Closed-form bounds for a benzenoid C₃₃H₁₉ radical of eight rings in the Hubbard model

The molecule is C₃₃H₁₉, with the SMILES [CH]1C=C2C(=CC=C3C2=CC2=CC=CC4=C2C3=C2C=CC=CC2=C4)C2=C1C=CC1=CC=CC=C21. Its 33 carbons, numbered in that order, have one π orbital each, and the 40 bonds are 1–2–…–23, 24–25–…–33, 1–25, 3–8, 4–24, 7–16, 10–15, 14–23, 17–22, 24–33 and 28–33. The Hamiltonian is H = −t Σ hᵢⱼ + U Σ nᵢ↑nᵢ↓, where hᵢⱼ = Σσ (c†ᵢσ cⱼσ + h.c.) hops along a bond. Here t = 1 and U = 4, so energies are in units of t.

We bracket E₀, the lowest energy of this finite lattice model with 33 π electrons, from the bond graph and its spectrum. Working figures are rounded, while bounds come from interval arithmetic.

Bounds are rounded outwards (lower ones down, upper ones up), and working figures to the nearest. Gaps and percentages come from the printed bounds.

The graph is bipartite, with the 17 atoms 1, 3, 5, 7, 9, 11, 13, 15, 17, 19, 21, 23, 24, 26, 28, 30 and 32 on one sublattice and 16 on the other, so by Lieb's theorem the ground state has spin 1/2. Its adjacency matrix A has one zero eigenvalue, and the others are ±x, where y = x² solves y¹⁶ − 40y¹⁵ + 719y¹⁴ − … + 6824 = 0. So x = 2.61548, 2.46986, 2.18719, 2.05006, 1.85689, 1.58991, 1.55953, 1.41421, 1.32827, 1.21732, 1.08346, 1 (twice), 0.76449, 0.61171 and 0.53463. Dropping the repulsion gives E₀ ≥ −2Σx ≥ −46.567.

At half filling the repulsion equals 2Σ(nᵢ − 1)². Give each atom all of its repulsion and half of each hop. Its d neighbours act as one orbital with hopping √d/2, so that star's lowest energy is 1 − √(1 + d). With 19 of degree 2 and 14 of degree 3, E₀ ≥ −19×0.7321 − 14×1.0000 = −27.9099.

Langer and Mattis's bound splits H − 33 by spin, into two copies of Tσ + Σsᵢ(nᵢσ − ½), where Tσ is one spin's hopping and sᵢ = 2nᵢ,−σ − 1 = ±1 is conserved. With s the diagonal matrix of those signs, each is at least −½tr√(A² + 1 − (As + sA)). Changing sign on one sublattice reverses only the last term, so by concavity it can be dropped:
E₀ ≥ 33 − tr√(A² + 1) ≈ 33 − 2(2.8001 + 2.6646 + 2.4050 + 2.2810 + 2.1090 + 1.8782 + 1.8526 + 1.7320 + 1.6626 + 1.5754 + 1.4744 + 2×1.4142 + 1.2587 + 1.1723 + 1.1339) − 1 = −25.6564, and the certified bound is E₀ ≥ −25.657.

For upper bounds, let the two spins fill the negative levels of −A with opposite staggered potentials ±Δ. At Δ = 1.5, with ω = √(x² + Δ²), each eigenvalue ±x contributes −x²/ω to the hopping energy and Δ/ω to the total staggered moment.

x | eigenvalues | ω | x²/ω | Δ/ω
2.61548 | 2 | 3.0151 | 2.2688 | 0.4975
2.46986 | 2 | 2.8897 | 2.1110 | 0.5191
2.18719 | 2 | 2.6521 | 1.8038 | 0.5656
2.05006 | 2 | 2.5402 | 1.6545 | 0.5905
1.85689 | 2 | 2.3871 | 1.4444 | 0.6284
1.58991 | 2 | 2.1858 | 1.1565 | 0.6862
1.55953 | 2 | 2.1638 | 1.1240 | 0.6932
1.41421 | 2 | 2.0616 | 0.9701 | 0.7276
1.32827 | 2 | 2.0036 | 0.8806 | 0.7487
1.21732 | 2 | 1.9318 | 0.7671 | 0.7765
1.08346 | 2 | 1.8504 | 0.6344 | 0.8106
1.00000 | 4 | 1.8028 | 0.5547 | 0.8320
0.76449 | 2 | 1.6836 | 0.3471 | 0.8909
0.61171 | 2 | 1.6199 | 0.2310 | 0.9260
0.53463 | 2 | 1.5924 | 0.1795 | 0.9420
0.00000 | 1 | 1.5000 | 0.0000 | 1.0000

The hopping energy is −33.3644, and the moment per atom is m = 0.73738. Each atom's double occupancy is (1 − mᵢ²)/4, and uneven moments only lower the total, so this spin-density wave's repulsion is at most 33(1 − m²) ≈ 15.0569, and E₀ ≤ −18.307. A self-consistent unrestricted determinant reaches −18.361, with |n↑ − n↓| = 0.78 (23), 0.77 (1, 9, 11, 13, 21, 26, 27, 29), 0.76 (2, 5, 6, 12, 18, 19, 20, 30, 31, 32), 0.68 (3, 7, 8, 16, 17, 24) and 0.67 (4, 10, 14, 15, 22, 25, 28, 33) on the atoms in brackets.

A product of singlets puts the six-electron ground state on the hexagons {1, 2, 3, 4, 24, 25}, {7, 8, 9, 10, 15, 16}, {17, 18, 19, 20, 21, 22} and {28, 29, 30, 31, 32, 33} (at most −3.6687 each) and the two-electron one on 5–6, 12–13, 14–23 and 26–27 (2 − √8 = −0.8284 each), and leaves one electron on atom 11. The other 12 bonds average to zero, so E₀ ≤ −17.988.

With the unrestricted determinant, −25.657 ≤ E₀ ≤ −18.361, a gap of 40% of that state's binding energy from separate atoms. Redoing the closed-form constructions at other U gives:

U | E₀ ≥ | ≤ spin-density wave | ≤ product of singlets | gap to the best of these
0.5 | −42.777 | −42.444 | −36.163 | 0.78%
1 | −39.397 | −38.324 | −32.650 | 2.8%
2 | −33.729 | −30.142 | −26.581 | 12%
8 | −16.720 | −9.758 | −10.080 | 66%
16 | −9.450 | −4.968 | −5.226 | 81%